Torsional levels of phenyl thiocyanate

Let φ be the C–C–S–C dihedral angle of phenyl thiocyanate (SMILES N#CSc1ccccc1). In cm⁻¹, on 2π-periodic functions,

H = −F d²/dφ² + V, F = 0.394, V = 141 − 143 cos 2φ − 3 cos 4φ + 5 cos 6φ.

V was fitted to MP2/def2-TZVP energies along a relaxed scan (rms error 0.6 cm⁻¹), and F to the inverse reduced moment of inertia; the rounded numbers define H. Let E₀ < E₁ < … be the levels whose states are even in φ and have period π. Bound the ground level E₀ and the spacings above it, and find what they prove about the shape of phenyl thiocyanate. All claims are about this model, not about experiment.

Bounds, including derived ones, the tabulated min U and any figure marked "at least" or "at most", are rounded outwards (lower ones down, upper ones up). Percentages come from the printed numbers.

Between 0° and 90°, V peaks at 90° (276.0). The well at 0° has V = 0.000 and V″ = 440.000, so its harmonic quantum is √(2·0.394·440.000) = 18.620 and its harmonic ground level 9.310.

For any S(φ), Barta's inequality with exp S gives E₀ ≥ min U, where U = V − 0.394(S″ + S′²). A cosine series S makes U a polynomial in cos 2φ, whose minimum is checked by Sturm's theorem.

S = 5.9 cos 2φ gives U ≈ 113.570 − 133.702 cos 2φ + 24.430 cos 4φ + 5.000 cos 6φ, with the minimum 9.110 at 8°.

S = 8.7603 cos 2φ − 0.69023 cos 4φ gives a U with the minima 9.45502 at 0° and 9.45513 at 14°.

S = 9.16366 cos 2φ − 0.852552 cos 4φ + 0.027636 cos 6φ gives a U with the minima 9.459177 at 6° and 9.459192 at 19°.

cosines in S | best min U found | distance to the upper bound 9.459876, relative to the zero-point energy 9.46 | time
1 | 9.11 | 3.7% | 80 ms
2 | 9.4550 | 0.052% | 100 ms
3 | 9.45917 | 0.0075% | 200 ms

Excited levels need another argument. Keep cos mφ for even m ≤ M. Within the omitted waves H ≥ 0.394m², and only the first 3 of them couple back, so a finite matrix bounds every level from below. That floor passes E₁ only from m ≈ √(48.09/0.394) = 11.0. The upper ends are Ritz values, and the results after this table use M = 32. Rows that would repeat the one above are left out.

M | E₀ | E₁ | time
8 | [−4, 11] | [14, 67] | 5 ms
12 | [9.389, 9.479] | [31, 50] | 5 ms
16 | [9.45977, 9.45995] | [47.97, 48.14] | 6 ms
20 | [9.459875, 9.459876] | [48.09338, 48.09356] | 9 ms
24 | [9.459875, 9.459876] | [48.093477, 48.093478] | 8 ms

In this table Barta's bound with 3 cosines is passed at M = 16. The lowest harmonic level, 9.310, is too low by at least 0.14.

With E₁ in [48.093477, 48.093478], the spacing E₁ − E₀ is 38.633 to 38.634. The same truncation works in the other sectors, where the bounds are subtracted before rounding. Among sin mφ with even m, the lowest level is 19.147 to 19.148 above E₀. Among cos mφ with odd m, the lowest level is at most 9×10⁻¹¹ above E₀. Among sin mφ with odd m, the lowest level is 19.147 to 19.148 above E₀. E₀ is about 266.5 below the lowest peak, at 90°.

Gaps and ratios use the printed bounds unless stated. Intermediate decimals and uncertified values are each rounded from full precision.